Ground-state bootstrap of a soft mode with two components

On the whole of ℝ², with ħ = 1, H = ½(p_x² + p_y²) + V and
  V = (x² + y²) − (x² + y²)² + 0.5x²y² + 0.5(x² + y²)³ + 0.5xy.
Bound the ground energy E₀ on both sides.

Bounds, including derived ones, are rounded outwards (lower ones down, upper ones up). Widths and growth factors come from the printed numbers, and keep two significant digits.

Expanded, V = 0.5x⁶ + 1.5x⁴y² + 1.5x²y⁴ + 0.5y⁶ − x⁴ − 1.5x²y² − y⁴ + x² + 0.5xy + y². The ground state is invariant under (x, y) → (−x, −y) and (x, y) → (y, x). The partial derivatives of V are
  V_x = 3x⁵ + 6x³y² + 3xy⁴ − 4x³ − 3xy² + 2x + 0.5y
  V_y = 3x⁴y + 6x²y³ + 3y⁵ − 3x²y − 4y³ + 0.5x + 2y
Stationarity, ⟨[H, O]⟩ = 0, gives
  O = xp_x: ⟨p_x²⟩ = 3⟨x⁶⟩ + 6⟨x⁴y²⟩ + 3⟨x²y⁴⟩ − 4⟨x⁴⟩ − 3⟨x²y²⟩ + 2⟨x²⟩ + 0.5⟨xy⟩
So E₀ = ⟨ε⟩, with ε = 2x⁶ + 6x⁴y² + 6x²y⁴ + 2y⁶ − 3x⁴ − 4.5x²y² − 3y⁴ + 2x² + xy + 2y².

Every state has ⟨O†O⟩ ≥ 0, and the ground state also has ⟨O†[H, O]⟩ ≥ 0, as O cannot lower its energy. For O = ∂_x + W, with a polynomial W, these are ⟨P⟩ ≥ 0 and ⟨N⟩ ≥ 0, where
  P = xV_x + W² − W_x, N = ½V_xx − 2WV_x + 0.5|∇W|², and likewise in the other variables.

From below:
  O = ∂_x + 1.2x + 0.22y + 0.22x³ − 0.06x²y + 0.38xy² − 0.09y³: P₁ = 3.0484x⁶ − 0.0264x⁵y + 6.1708x⁴y² − 0.0852x³y³ + 3.1552x²y⁴ − 0.0684xy⁵ + 0.0081y⁶ − 3.472x⁴ − 0.0472x³y − 2.1144x²y² − 0.0488xy³ − 0.0396y⁴ + 2.78x² + 1.148xy − 0.3316y² − 1.2
  O = ∂_y + 0.22x + 1.2y − 0.09x³ + 0.38x²y − 0.06xy² + 0.22y³: P₂ = 0.0081x⁶ − 0.0684x⁵y + 3.1552x⁴y² − 0.0852x³y³ + 6.1708x²y⁴ − 0.0264xy⁵ + 3.0484y⁶ − 0.0396x⁴ − 0.0488x³y − 2.1144x²y² − 0.0472xy³ − 3.472y⁴ − 0.3316x² + 1.148xy + 2.78y² − 1.2
  ε − 0.5P₁ − 0.5P₂ = 0.47175x⁶ + 0.0474x⁵y + 1.337x⁴y² + 0.0852x³y³ + 1.337x²y⁴ + 0.0474xy⁵ + 0.47175y⁶ − 1.2442x⁴ + 0.048x³y − 2.3856x²y² + 0.048xy³ − 1.2442y⁴ + 0.7758x² − 0.148xy + 0.7758y² + 1.2
This equals 1.12 + Σ vᵀGv, where the positive pivots of G's Gaussian elimination show that it is a sum of squares:
  v = (y², x², 1), G = [0.0358, 0.0312, −0.0496; 0.0312, 0.0358, −0.0496; −0.0496, −0.0496, 0.08], pivots ≈ 0.036, 0.0086, 0.0066
  v = (y³, xy², x²y, x³, y, x), G = [0.47175, 0.0237, 0.445, −0.044, −0.64, 0.057; 0.0237, 0.447, 0.0866, 0.445, −0.033, −0.612; 0.445, 0.0866, 0.447, 0.0237, −0.612, −0.033; −0.044, 0.445, 0.0237, 0.47175, 0.057, −0.64; −0.64, −0.033, −0.612, 0.057, 0.875, −0.074; 0.057, −0.612, −0.033, −0.64, −0.074, 0.875], pivots ≈ 0.47, 0.45, 0.018, 0.019, 0.0029, 0.0021
Hence E₀ ≥ 1.12.

From above:
  O = ∂_x + 3x + 0.1y: N₃ = −18x⁶ − 0.6x⁵y − 36x⁴y² − 1.2x³y³ − 18x²y⁴ − 0.6xy⁵ + 31.5x⁴ + 0.8x³y + 27x²y² + 0.6xy³ + 1.5y⁴ − 18x² − 3.4xy − 1.6y² + 5.505
  O = ∂_y + 0.1x + 3y: N₄ = −0.6x⁵y − 18x⁴y² − 1.2x³y³ − 36x²y⁴ − 0.6xy⁵ − 18y⁶ + 1.5x⁴ + 0.6x³y + 27x²y² + 0.8xy³ + 31.5y⁴ − 1.6x² − 3.4xy − 18y² + 5.505
  −ε − 0.2N₃ − 0.2N₄ = 1.6x⁶ + 0.24x⁵y + 4.8x⁴y² + 0.48x³y³ + 4.8x²y⁴ + 0.24xy⁵ + 1.6y⁶ − 3.6x⁴ − 0.28x³y − 6.3x²y² − 0.28xy³ − 3.6y⁴ + 1.92x² + 0.36xy + 1.92y² − 2.202
This equals −2.4 + Σ vᵀGv:
  v = (y², x², 1), G = [0.12, 0.11, −0.14; 0.11, 0.12, −0.14; −0.14, −0.14, 0.198], pivots ≈ 0.12, 0.019, 0.028
  v = (y³, xy², x²y, x³, y, x), G = [1.6, 0.12, 1.4, 0.066, −1.86, −0.116; 0.12, 2, 0.174, 1.4, −0.024, −1.63; 1.4, 0.174, 2, 0.12, −1.63, −0.024; 0.066, 1.4, 0.12, 1.6, −0.116, −1.86; −1.86, −0.024, −1.63, −0.116, 2.2, 0.18; −0.116, −1.63, −0.024, −1.86, 0.18, 2.2], pivots ≈ 1.6, 2.0, 0.77, 0.62, 0.0077, 0.0077
Hence E₀ ≤ 2.4.

Give weight 1 to x and y and weight 3 to each momentum. Both conditions, for all O up to a total weight, and stationarity, for products of two such O, form a semidefinite program in the moments. Its least and greatest ⟨H⟩ bound E₀, and its duals are checked exactly. The width between the bounds is relative to the zero-point energy, E₀ − min V ≈ 1.33.

constraints | free moments | lower | upper | width | seconds
⟨V⟩ with position moments only | 9 | −0.0001 | none | — | 0.02
weight 3, without ⟨O†[H, O]⟩ ≥ 0 | 9 | 1.16 | none | — | 0.03
weight 3 (12 operators) | 12 | 1.16 | 1.97 | 0.61 | 0.07
weight 4 (21 operators) | 21 | 1.272 | 1.43 | 0.12 | 0.1
weight 5 (33 operators) | 31 | 1.3246 | 1.338 | 0.010 | 0.2
weight 6 (51 operators) | 42 | 1.32647 | 1.32731 | 6.3×10⁻⁴ | 0.4
weight 7 (75 operators) | 57 | 1.32665138 | 1.3266535 | 1.6×10⁻⁶ | 1
weight 8 (105 operators) | 75 | 1.32665186 | 1.32665188 | 1.5×10⁻⁸ | 2

Trial states give E₀ ≤ 1.350 (Hartree product) and E₀ ≤ 1.32665187 (44 oscillator states a variable). The bootstrap's upper bound passes the first at weight 5.

With constraints left out at weight 6, each bound's distance from the opposite end of the best interval, [1.32665186, 1.32665187], grows by the factor in brackets:

restriction | lower | upper
momenta appear in no product | 1.309 (×97) | 1.93 (×920)
no O above weight 3 mixes variables | 1.313 (×75) | 1.46 (×200)
⟨O†O⟩ only without momenta | 1.12 (×1100) | 1.44 (×170)
⟨O†[H, O]⟩ ≥ 0 only to weight 5, stationarity kept | 1.3250 (×9.1) | 1.3294 (×4.2)
⟨O†O⟩ only to weight 5 | 1.32596 (×3.8) | 1.3302 (×5.4)

The same constraints bound other means. The further columns are uncertified.

mean of | certified at weight 6 | a loose optimum at weight 3, without ⟨O†[H, O]⟩ ≥ 0 | Hartree product state
x² | [0.30750, 0.30785] | 0.33 | 0.30
xy | [−0.02274, −0.02243] | −0.021 | 0 within 10⁻⁴
x⁴ | [0.25494, 0.25552] | 0.33 | 0.24
p_x² | [0.85176, 0.85234] | 0.76 | 0.87

The covariance of x and y is in [−0.02274, −0.02243], so they are anticorrelated. O = x − y − 0.08x³ + 0.11x²y − 0.11xy² + 0.08y³ has zero mean, ⟨O[H, O]⟩ ≤ 0.8036 and ⟨O²⟩ ≥ 0.5383, so E₁ − E₀ ≤ 1.493 (diagonalization gives 1.491). The variance of x is at least 0.307, so the dipole sum rule makes its polarizability at least 4 × 0.307² ≥ 0.376.